Ground-state bootstrap of a chain of double wells

On the whole of ℝ³, with ħ = 1, H = ½(p_x² + p_y² + p_z²) + V and
  V = −0.5(x² + y² + z²) + 0.5(x⁴ + y⁴ + z⁴) + 0.25[(x − y)⁴ + (y − z)⁴].
Bound the ground energy E₀ on both sides.

Bounds, including derived ones, are rounded outwards (lower ones down, upper ones up). Widths and growth factors come from the printed numbers, and keep two significant digits.

Expanded, V = 0.75x⁴ − x³y + 1.5x²y² − xy³ + y⁴ − y³z + 1.5y²z² − yz³ + 0.75z⁴ − 0.5x² − 0.5y² − 0.5z². The ground state is invariant under (x, y, z) → (−x, −y, −z) and (x, z) → (z, x). The partial derivatives of V are
  V_x = 3x³ − 3x²y + 3xy² − y³ − x
  V_y = −x³ + 3x²y − 3xy² + 4y³ − 3y²z + 3yz² − z³ − y
  V_z = −y³ + 3y²z − 3yz² + 3z³ − z
Stationarity, ⟨[H, O]⟩ = 0, gives
  O = xp_x: ⟨p_x²⟩ = 3⟨x⁴⟩ − 3⟨x³y⟩ + 3⟨x²y²⟩ − ⟨xy³⟩ − ⟨x²⟩
  O = yp_y: ⟨p_y²⟩ = −⟨x³y⟩ + 3⟨x²y²⟩ − 3⟨xy³⟩ + 4⟨y⁴⟩ − 3⟨y³z⟩ + 3⟨y²z²⟩ − ⟨yz³⟩ − ⟨y²⟩
  O = xp_y − yp_x: −⟨x⁴⟩ + ⟨xy³⟩ − 3⟨xy²z⟩ + 3⟨xyz²⟩ − ⟨xz³⟩ + ⟨y⁴⟩ = 0
  O = yp_z − zp_y: ⟨x³z⟩ − 3⟨x²yz⟩ + 3⟨xy²z⟩ − ⟨y⁴⟩ − ⟨y³z⟩ + ⟨z⁴⟩ = 0
So E₀ = ⟨ε⟩, with ε = 2.25x⁴ − 3x³y + 4.5x²y² − 3xy³ + 3y⁴ − 3y³z + 4.5y²z² − 3yz³ + 2.25z⁴ − x² − y² − z².

Every state has ⟨O†O⟩ ≥ 0, and the ground state also has ⟨O†[H, O]⟩ ≥ 0, as O cannot lower its energy. For O = ∂_x + W, with a polynomial W, these are ⟨P⟩ ≥ 0 and ⟨N⟩ ≥ 0, where
  P = xV_x + W² − W_x, N = ½V_xx − 2WV_x + 0.5|∇W|², and likewise in the other variables.

From below:
  O = ∂_x + x − 0.4y − 0.1z: P₁ = 3x⁴ − 3x³y + 3x²y² − xy³ − 0.8xy − 0.2xz + 0.16y² + 0.08yz + 0.01z² − 1
  O = ∂_y − 0.4x + 1.5y − 0.4z: P₂ = −x³y + 3x²y² − 3xy³ + 4y⁴ − 3y³z + 3y²z² − yz³ + 0.16x² − 1.2xy + 0.32xz + 1.25y² − 1.2yz + 0.16z² − 1.5
  O = ∂_z − 0.1x − 0.4y + z: P₃ = −y³z + 3y²z² − 3yz³ + 3z⁴ + 0.01x² + 0.08xy − 0.2xz + 0.16y² − 0.8yz − 1
  ε − 0.5P₁ − 0.5P₂ − 0.5P₃ = 0.75x⁴ − x³y + 1.5x²y² − xy³ + y⁴ − y³z + 1.5y²z² − yz³ + 0.75z⁴ − 1.085x² + 0.96xy + 0.04xz − 1.785y² + 0.96yz − 1.085z² + 1.75
This equals 0.83 + vᵀGv, where the positive pivots of G's Gaussian elimination show that it is a sum of squares:
  v = (z², yz, y², xz, xy, x², 1), G = [0.75, −0.5, 0.5, 0, −0.04, −0.04, −0.5425; −0.5, 0.5, −0.5, 0.04, 0.07, −0.04, 0.48; 0.5, −0.5, 1, −0.07, −0.5, 0.5, −0.8925; 0, 0.04, −0.07, 0.08, 0.04, 0, 0.02; −0.04, 0.07, −0.5, 0.04, 0.5, −0.5, 0.48; −0.04, −0.04, 0.5, 0, −0.5, 0.75, −0.5425; −0.5425, 0.48, −0.8925, 0.02, 0.48, −0.5425, 0.92], pivots ≈ 0.75, 0.17, 0.50, 0.069, 0.12, 0.20, 0.023
Hence E₀ ≥ 0.83.

From above:
  O = ∂_x + 2.54x − 0.099y − 0.252z: N₄ = −15.24x⁴ + 15.834x³y + 1.512x³z − 15.834x²y² − 1.512x²yz + 5.674xy³ + 1.512xy²z − 0.198y⁴ − 0.504y³z + 9.58x² − 3.198xy − 0.504xz + 1.5y² + 2.7624525
  O = ∂_y − 0.099x + 2.55y − 0.099z: N₅ = −0.198x⁴ + 5.694x³y − 0.198x³z − 15.894x²y² + 0.594x²yz + 16.092xy³ − 1.188xy²z + 0.594xyz² − 0.198xz³ − 20.4y⁴ + 16.092y³z − 15.894y²z² + 5.694yz³ − 0.198z⁴ + 1.5x² − 3.198xy + 11.1y² − 3.198yz + 1.5z² + 2.761051
  O = ∂_z − 0.252x − 0.099y + 2.54z: N₆ = −0.504xy³ + 1.512xy²z − 1.512xyz² + 1.512xz³ − 0.198y⁴ + 5.674y³z − 15.834y²z² + 15.834yz³ − 15.24z⁴ − 0.504xz + 1.5y² − 3.198yz + 9.58z² + 2.7624525
  −ε − 0.2N₄ − 0.2N₅ − 0.2N₆ = 0.8376x⁴ − 1.3056x³y − 0.2628x³z + 1.8456x²y² + 0.1836x²yz − 1.2524xy³ − 0.3672xy²z + 0.1836xyz² − 0.2628xz³ + 1.1592y⁴ − 1.2524y³z + 1.8456y²z² − 1.3056yz³ + 0.8376z⁴ − 1.216x² + 1.2792xy + 0.2016xz − 1.82y² + 1.2792yz − 1.216z² − 1.6571912
This equals −2.82 + vᵀGv:
  v = (z², yz, y², xz, xy, x², 1), G = [0.8376, −0.6528, 0.42, −0.1314, 0.01, −0.09, −0.608; −0.6528, 1.0056, −0.6262, 0.0818, −0.12, 0.01, 0.6396; 0.42, −0.6262, 1.1592, −0.0636, −0.6262, 0.42, −0.91; −0.1314, 0.0818, −0.0636, 0.18, 0.0818, −0.1314, 0.1008; 0.01, −0.12, −0.6262, 0.0818, 1.0056, −0.6528, 0.6396; −0.09, 0.01, 0.42, −0.1314, −0.6528, 0.8376, −0.608; −0.608, 0.6396, −0.91, 0.1008, 0.6396, −0.608, 1.1628088], pivots ≈ 0.84, 0.50, 0.77, 0.16, 0.31, 0.31, 0.026
Hence E₀ ≤ 2.82.

Give weight 1 to x, y and z and weight 2 to each momentum. Both conditions, for all O up to a total weight, and stationarity, for products of two such O, form a semidefinite program in the moments. Its least and greatest ⟨H⟩ bound E₀, and its duals are checked exactly. The width between the bounds is relative to the zero-point energy, E₀ − min V ≈ 1.91.

constraints | free moments | lower | upper | width | seconds
⟨V⟩ with position moments only | 13 | −0.3751 | none | — | 0.05
weight 2, without ⟨O†[H, O]⟩ ≥ 0 | 12 | 0.93 | none | — | 0.05
weight 2 (13 operators) | 12 | 0.93 | 2.28 | 0.71 | 0.08
weight 3 (32 operators) | 32 | 1.5320 | 1.637 | 0.055 | 0.2
weight 4 (71 operators) | 65 | 1.539562 | 1.5413 | 9.1×10⁻⁴ | 1
weight 5 (140 operators) | 129 | 1.53961984 | 1.5396242 | 2.3×10⁻⁶ | 10
weight 6 (259 operators) | 225 | 1.53962009 | 1.53962014 | 2.6×10⁻⁸ | 94

Trial states give E₀ ≤ 1.69 (Hartree product) and E₀ ≤ 1.53962011 (24 oscillator states a variable). The bootstrap's upper bound passes the first at weight 3.

With constraints left out at weight 4, each bound's distance from the opposite end of the best interval, [1.53962009, 1.53962011], grows by the factor in brackets:

restriction | lower | upper
no product of two momenta | 1.53917 (×7.7) | 1.5419 (×1.4)
no O above weight 2 mixes variables | 1.495 (×770) | 1.636 (×57)
no O above weight 2 mixes three variables | 1.539541 (×1.4) | 1.5416 (×1.2)
⟨O†O⟩ only to weight 3 | 1.5340 (×97) | 1.573 (×20)
no O of weight 4 acts on y | 1.5368 (×49) | 1.583 (×26)

The same constraints bound other means. The further columns are uncertified.

mean of | certified at weight 4 | a loose optimum at weight 2, without ⟨O†[H, O]⟩ ≥ 0 | Hartree product state
x² | [0.3747, 0.3764] | 0.5469 | 0.33
y² | [0.3303, 0.3318] | 0.42 | 0.26
xy | [0.1007, 0.1021] | 0.15 | 0 within 10⁻⁴
xz | [0.0451, 0.0468] | 0.093 | 0 within 10⁻⁴
x⁴ | [0.37540, 0.37640] | 0.3152 | 0.29
p_x² | [0.75227, 0.75318] | 0.51 | 0.79

The loose optimum has ⟨x⁴⟩/⟨x²⟩² = 1.05, while the true ratio is in [2.649, 2.681]. O = x + 0.99y + z − 0.06x³ − 0.06x²y − 0.02x²z − 0.02xz² − 0.06yz² − 0.06z³ has zero mean, ⟨O[H, O]⟩ ≤ 1.2909 and ⟨O²⟩ ≥ 1.3641, so E₁ − E₀ ≤ 0.947 (diagonalization gives 0.938). The variance of y is at least 0.33, so the dipole sum rule makes its polarizability at least 4 × 0.33² ≥ 0.435.